A moment bootstrap for the t–J model on the chain of edge-sharing hexagons at n = 1/2

Spin-½ electrons move on an infinite one-dimensional lattice with sites A, B, C and D in each cell, and the operators c are projected so that no site is doubly occupied. Each cell's bonds, with the far end's cell offset in brackets, are of two types:
  α (legs): A–B, C–D, B–A(1), D–C(1)
  β (rungs): A–C
Coordination numbers are 3 for A and C, and 2 for B and D.

  H = Σ_bonds [−t T_ij + J(S_i·S_j − (1/4) n_i n_j)],

with T_ij = Σ_σ (c†_iσ c_jσ + h.c.), n_i = n_i↑ + n_i↓ and S_i the spin at i. Here t = 1 and J = 0.5. There are n = 1/2 electrons per site, or 2 per cell, and e is the ground-state energy per site. Which families of operators raise the lower bound on e most?

Bounds on e are rounded outwards (lower ones down, upper ones up), and a tiny safety margin can shift even round values. Gaps and percentages come from the rounded bounds.

For any operators O_a, the matrix ⟨O_a† O_b⟩ is positive semidefinite. The expectation values (moments) of a ground state averaged over the symmetries of H obey this. So the least energy of all symmetric moments that do, and that have the given density, is a lower bound, which a sum of squares certifies. Sites are named by position, so B1 is site B of cell 1. The equations of motion
  [c↑(A1), H] = −[c↑(B0) + c↑(B1) + c↑(C1)] − 0.125 [n(B0) + n(B1) + n(C1)] c↑(A1) + 0.25([S(B0) + S(B1) + S(C1)]·σ c(A1))↑ + 0.5 n(A1) [c↑(B0) + c↑(B1) + c↑(C1)] − (S(A1)·σ [c(B0) + c(B1) + c(C1)])↑,
  [c↑(B0), H] = −[c↑(A0) + c↑(A1)] − 0.125 [n(A0) + n(A1)] c↑(B0) + 0.25([S(A0) + S(A1)]·σ c(B0))↑ + 0.5 n(B0) [c↑(A0) + c↑(A1)] − (S(B0)·σ [c(A0) + c(A1)])↑
suggest which O to try, with σ the Pauli matrices.

Positive density matrices on single bonds, kept throughout, give e ≥ −1.2501. At that optimum the amplitudes g = ⟨c†_i↑ c_j↑⟩ around site A have Σg² = 3 × 0.250² ≈ 0.188, about at Pauli's limit ⟨n↑⟩(1 − ⟨n↑⟩) = 0.250 × 0.750 ≈ 0.188. Operators are taken from windows: those of radius 0 to 4, counted in bonds, around the site B0 hold 1, 3, 7, 12 and 16 sites. Taking as O every c_i and c†_i in the largest window gives −1.0018. That optimum has Σg² = 2 × 0.193² + 0.141² ≈ 0.094. The site is empty, spin up or spin down with probabilities 0.448, 0.276 and 0.276, and Cauchy–Schwarz limits Σg² to 0.448 × 0.276 ≈ 0.124. With windows of radius 0, 1, 2, 3 and 4 this bound is −1.2501, −1.2501, −1.0544, −1.0052 and −1.0018.

Upper bounds come from trial states. Uncorrelated sites, filled at random, have energy −5/128. A Fermi sea with one fixed spin direction on each site (a net spin of 0.25 per site) gives e ≤ −0.7014. Matrix-product states of bond dimension 16, 40 and 100 give e ≤ −0.7433, −0.7535 and −0.7571. A gap is the distance from a lower bound to −0.7571, relative to the energy −5/128 + 0.7571 ≈ 0.7180 gained over the uncorrelated sites.

Each round now tries every remaining family and keeps the best. One-site operators fill the window of radius 4, and the others that of radius 3, which has 12 bonds. Here a pair i, j is a bond; a triple i, j, k is any three connected sites; l is two bonds from i; ñ_i = n_i − 2/3. Adjoints and all spin components are included. The 5-site ρ is the density matrix of the sites A0 B0 C0 D0 A1. A ground state also has ⟨[H, O]⟩ = 0, which is tried for number-conserving O of low degree whose equation needs no new moments. Trials above a size limit were skipped. Each entry is the rise of the rounded lower bound, in percent of the distance 0.2447 from −1.0018 to the upper bound, and 0 stands for anything under 0.05.
family | new moments at first | round 1 | round 2 | round 3 | round 4 | round 5 | round 6
{n_i, S_i, c†_i c_j} | 168 | 52.0 | 0.3 | 0.1 | 0.1 | 0.7 | kept
c_i c_j | 38 | 0 | 0 | 0 | 0 | 0 | 0
ñ_i c_j | 115 | 30.0 | 1.4 | kept | kept | kept | kept
S_i c_j | 172 | 73.3 | kept | kept | kept | kept | kept
S_i S_j | 54 | 0 | 0 | 0 | 0 | 0 | not tried
c†_i c_j c_k | 1155 | 47.0 | not tried | not tried | not tried | not tried | not tried
ñ_i ñ_j c_k | 414 | 4.2 | 0.5 | 1.7 | kept | kept | kept
c_i c_l | 90 | 0 | 0 | 0 | 0 | 0 | 0
S_i S_l | 116 | 0 | 0 | 0 | 0 | 0 | not tried
5-site ρ | 486 | 56.8 | 1.4 | 1.6 | 1.6 | kept | kept
⟨[H, O]⟩ = 0 | 0 | no equations | no equations | 0 | 0.1 | 0.3 | 0.2
Once ñ_i c_j is in, the gain from ñ_i ñ_j c_k grows from 0.5% to 1.7%. Once 5-site ρ is in, the gain from {n_i, S_i, c†_i c_j} grows from 0.1% to 0.7%. Most of what 5-site ρ offered in round 1 is also supplied by S_i c_j. Most of what {n_i, S_i, c†_i c_j} offered in round 1 is also supplied by S_i c_j.

In the ladder each row adds to those above it. The last columns are some uncertified means at one optimum. Sums and limits use their unrounded values.
added | moments | largest matrix | seconds for this solve alone | lower bound | gap | T_ij on α | S_i·S_j on α | n_i n_j on α | T_ij on β | S_i·S_j on β | Σg² | its Cauchy–Schwarz limit
bonds only | 8 | 2 | <0.1 | −1.2501 | 69% | 1.000 | 0.000 | 0.000 | 1.000 | 0.000 | 0.188 | 0.125
c_i | 29 | 16 | <0.1 | −1.0018 | 34% | 0.772 | −0.083 | 0.111 | 0.564 | −0.203 | 0.094 | 0.124
S_i c_j | 201 | 40 | <0.1 | −0.8224 | 9.1% | 0.639 | −0.062 | 0.156 | 0.447 | −0.112 | 0.064 | 0.125
ñ_i c_j | 407 | 64 | 0.3 | −0.8189 | 8.6% | 0.635 | −0.066 | 0.155 | 0.452 | −0.095 | 0.063 | 0.125
ñ_i ñ_j c_k | 1046 | 112 | 2 | −0.8147 | 8.0% | 0.629 | −0.064 | 0.158 | 0.459 | −0.091 | 0.063 | 0.125
5-site ρ | 1410 | 112 | 4 | −0.8109 | 7.5% | 0.632 | −0.056 | 0.158 | 0.452 | −0.084 | 0.063 | 0.125
{n_i, S_i, c†_i c_j} | 1531 | 112 | 4 | −0.8093 | 7.3% | 0.626 | −0.059 | 0.160 | 0.466 | −0.078 | 0.063 | 0.125
⟨[H, O]⟩ = 0 | 1531 | 112 | 3 | −0.8087 | 7.2% | 0.628 | −0.058 | 0.159 | 0.459 | −0.078 | 0.062 | 0.125

From the bound −0.8087 after round 6, leaving out c_i costs 0.0200; S_i c_j costs 0.0105; 5-site ρ costs 0.0053; ñ_i c_j costs 0.0044; ñ_i ñ_j c_k costs 0.0022; {n_i, S_i, c†_i c_j} costs 0.0014; ⟨[H, O]⟩ = 0 costs 0.0006.

The gap 0.0516 of the best bound splits among the terms of H by the difference of their uncertified means:
term | coefficient per site | mean in the bound | in the best trial state | part of the gap
T_ij on α bonds | −1 | 0.62792 | 0.58510 | 0.0428
S_i·S_j on α bonds | 0.5 | −0.05829 | −0.06557 | −0.0036
n_i n_j on α bonds | −0.125 | 0.15907 | 0.17223 | −0.0016
T_ij on β bonds | −0.25 | 0.45864 | 0.41047 | 0.0120
S_i·S_j on β bonds | 0.125 | −0.07849 | −0.05857 | 0.0025
n_i n_j on β bonds | −1/32 | 0.23049 | 0.24849 | −0.0006
These approximate parts add up to 0.0515.

Result: −0.8087 ≤ e ≤ −0.7571, a gap of 7.2%. The best mean-field energy found, −0.7014, is too high by 0.0557 to 0.1073.